A Landau-level droplet of six spin-polarized fermions at L = 28 with V₁ and V₃ repulsion: bounds from smaller clusters

Six spin-polarized fermions in the plane are restricted to one Landau level, with orbitals of angular momentum 0, 1, 2, … and total angular momentum L = 28, which leaves 71 states. A pair of relative angular momentum m (odd) has the energy V_m = 1 at m = 1, 0.5 at m = 3 and 0 beyond. Bound the least interaction energy E.

Bounds are rounded outwards (lower ones down, upper ones up), the certificate's constant down, and the first term of each S(x) up. Gaps come from the printed numbers.

The energy is Σ V_m n_m, where n_m ≥ 0 is the mean number of pairs with that m, so conditions on the n_m bound it from below. The m of the 15 pairs sum to 6/2 times the part of L that isn't in the centre of mass, so Σ m n_m ≤ 6·28/2 = 84, a mean m ≤ 28/5. That allows n₅ = 15, so it gives only E ≥ 0.

The guiding-centre structure factor at wave number √x is a mean square. Averaged over directions, that says S(x) = 3 exp(x/2) + Σ n_m L_m(x) ≥ 0, with Laguerre's L_m. With the first term rounded up, that optimum has S(0.7) ≈ 4.26 + 15·(−0.573) ≈ −4.3. Imposing it at 19 points up to x = 5 gives 2.80, at n₁ ≈ 2.80, n₅ ≈ 9.19, n₉ ≈ 1.76, n₁₅ ≈ 0.861 and n₁₇ ≈ 0.379 (rounded afterwards). The rounded certificate is V_m ≥ 0.8133 − 0.0653 m + 0.797 L_m(0.6) + 0.0106 L_m(0.7) + 0.0175 L_m(5) for m = 1, 3, …, 27, so E ≥ 15·0.8133 − 0.0653·84 − 0.797·4.05 − 0.0106·4.26 − 0.0175·36.55 ≥ 2.80.

Clusters give another bound. Let e_k(M) be the least energy of k particles with angular momentum M. Any k of the six have the same energy per pair as the whole, and a mean internal M ≤ 28(k − 1)/5, so the lower convex hull of e_k over all M ≤ 28 bounds that energy. Only M near the mean are listed, but the hull also takes in the others, bounded by diagonalization or by the hull for k − 1.
k = 3, mean M ≤ 56/5: for M = 7 to 16, e₃ ≥ 1.5, 1.1718, 0.5828, 0.5828, 0.5828, 0.1504, 0.1504, 0.1504, 0, 0. The hull rests on M = 9 and 12, so E ≥ (15/3)·[(4/15)·0.5828 + (11/15)·0.1504] ≥ 1.32.
k = 4, mean M ≤ 84/5: for M = 12 to 21, e₄ ≥ 2.4222, 2.0147, 1.6512, 1.6512, 1.3813, 1.3813, 0.9021, 0.9021, 0.8592, 0.8592. The hull rests on M = 14 and 18, so E ≥ (15/6)·[(3/10)·1.6512 + (7/10)·0.9021] ≥ 2.81.
k = 5, mean M ≤ 112/5: for M = 18 to 27, e₅ ≥ 3.6409, 3.2287, 2.9815, 2.9815, 2.7362, 2.3471, 2.3471, 2.0899, 1.9569, 1.8348. The hull rests on M = 20 and 23, so E ≥ (15/10)·[(1/5)·2.9815 + (4/5)·2.3471] ≥ 3.71.

From above, the best single configuration, in the orbitals 2, 3, 4, 5, 6, 8, has n₁, n₃, …, n₁₅ ≈ 3.51, 2.56, 2.78, 2.65, 1.98, 1.10, 0.42, 0 and, from all its unrounded n_m, E ≤ 4.80. Diagonalization gives 3.12, 2.66, 2.97, 2.77, 1.87, 1.10, 0.45, 0.06 and E ≤ 4.46, with one unit of L in the centre of mass.
bound | largest matrix | E ≥ | gap/4.46 | time
pairs | 1 | 0.00 | 100% | –
pairs and S(x) | 1 | 2.80 | 37% | 9 ms
k = 3 | 21 | 1.32 | 70% | 20 ms
k = 4 | 64 | 2.81 | 37% | 20 ms
k = 5 | 141 | 3.71 | 17% | 40 ms

For L = 25 to 30, the best of these methods, rerun at each L, put E in [4.47, 5.00], [4.21, 4.78], [3.96, 4.46], [3.71, 4.46], [3.47, 4.15], [3.29, 4.00].